Slicing a valley into transverse oscillators

(a) A particle in two dimensions has H = −∇² + V with V = 2x² + (2x⁴ + 3)²y² (ħ²/2m = 1). E₀ is its lowest energy. Bound E₀ from below by solving for y at fixed x, and from above by a trial state.
(b) As in (a), with V = 2x² + (3x⁴ + 3)²y².

Bounds are rounded outwards (lower ones down, upper ones up). Gaps and percentages come from the rounded numbers as printed.

(a) At fixed x the y oscillator has energy at least 2x⁴ + 3. So E₀ is at least the lowest level of a particle on the line, for which now V = 2x⁴ + 2x² + 3. Its ground state is even, so work on x > 0. For real W(x), integrating ‖ψ′ + Wψ‖² by parts gives H = A†A + U, with A = d/dx + W and U = V + W′ − W² (W(0) = 0 leaves no boundary term). As A†A ≥ 0, E₀ ≥ inf U, and a number lies under U if the difference can be written with no negative term.

With W = ax, U = 2x⁴ + (2 − a²)x² + a + 3, and inf U is largest near a = 1.77. For W = 5x/3,
  W′ = 5/3 and W² = 25x²/9
  U = 2x⁴ − 7x²/9 + 14/3
  U − 344/75 = 2x⁴ − 7x²/9 + 2/25 = 2(x² − 1/5)² + x²/45 ≥ 0
so E₀ ≥ 344/75 > 4.586.

With W = bx² + ax, U = (2 − b²)x⁴ − 2abx³ + (2 − a²)x² + 2bx + a + 3, and inf U is largest near a = 1.75 and b = 0.353. For W = 5x²/12 + 7x/4,
  W′ = 5x/6 + 7/4 and W² = 25x⁴/144 + 35x³/24 + 49x²/16
  U = 263x⁴/144 − 35x³/24 − 17x²/16 + 5x/6 + 19/4
  U − 1417/300 = (x − 4/5)²(263x²/144 + 527x/360 + 67/3600) + (83/900)(x − 2/5)² ≥ 0
so E₀ ≥ 1417/300 > 4.723.

Upper bound, in the plane. Under ψ², let x and y be independent Gaussians with variances α and β, and means 0. The Gaussian has ⟨H⟩ = 1/(4α) + 1/(4β) + 2α + β(420α⁴ + 36α² + 9), and α = 1/5 and β = 3/20 give E₀ ≤ 5/4 + 5/3 + 2/5 + 4167/2500 = 9344/1875 < 4.984.

So 4.723 ≤ E₀ ≤ 4.984, a gap of 5.3% of the zero-point energy. Numerically (uncertified) E₀ ≈ 4.8801. On the same scale the lower bounds 4.586 and 4.723 miss it by 6.0% and 3.2%, and the upper by 2.1%. The problem on the line has its level near 4.8525, so slicing causes 18% of the best lower bound's miss.

(b) At fixed x the y oscillator has energy at least 3x⁴ + 3. So E₀ is at least the lowest level of a particle on the line, for which now V = 3x⁴ + 2x² + 3.

With W = ax, U = 3x⁴ + (2 − a²)x² + a + 3, and inf U is largest near a = 1.89. For W = 2x,
  W′ = 2 and W² = 4x²
  U = 3x⁴ − 2x² + 5
  U − 14/3 = 3x⁴ − 2x² + 1/3 = 3(x² − 1/3)² ≥ 0
so E₀ ≥ 14/3 > 4.66.

With W = bx² + ax, U = (3 − b²)x⁴ − 2abx³ + (2 − a²)x² + 2bx + a + 3, and inf U is largest near a = 1.86 and b = 0.465. For W = 7x²/16 + 15x/8,
  W′ = 7x/8 + 15/8 and W² = 49x⁴/256 + 105x³/64 + 225x²/64
  U = 719x⁴/256 − 105x³/64 − 97x²/64 + 7x/8 + 39/8
  U − 29/6 = x(x − 2/3)²(719x/256 + 101/48) + (1/24)(x − 1)² + 5x/216 ≥ 0
so E₀ ≥ 29/6 > 4.83.

Upper bound, in the plane. The Gaussian has ⟨H⟩ = 1/(4α) + 1/(4β) + 2α + β(945α⁴ + 54α² + 9), and α = 1/6 and β = 1/6 give E₀ ≤ 3/2 + 3/2 + 1/3 + 539/288 = 1499/288 < 5.21.

So 4.83 ≤ E₀ ≤ 5.21, a gap of 7.6% of the zero-point energy. Numerically (uncertified) E₀ ≈ 5.031. On the same scale the lower bounds 4.66 and 4.83 miss it by 7.4% and 4.0%, and the upper by 3.6%. The problem on the line has its level near 4.991, so slicing causes 20% of the best lower bound's miss.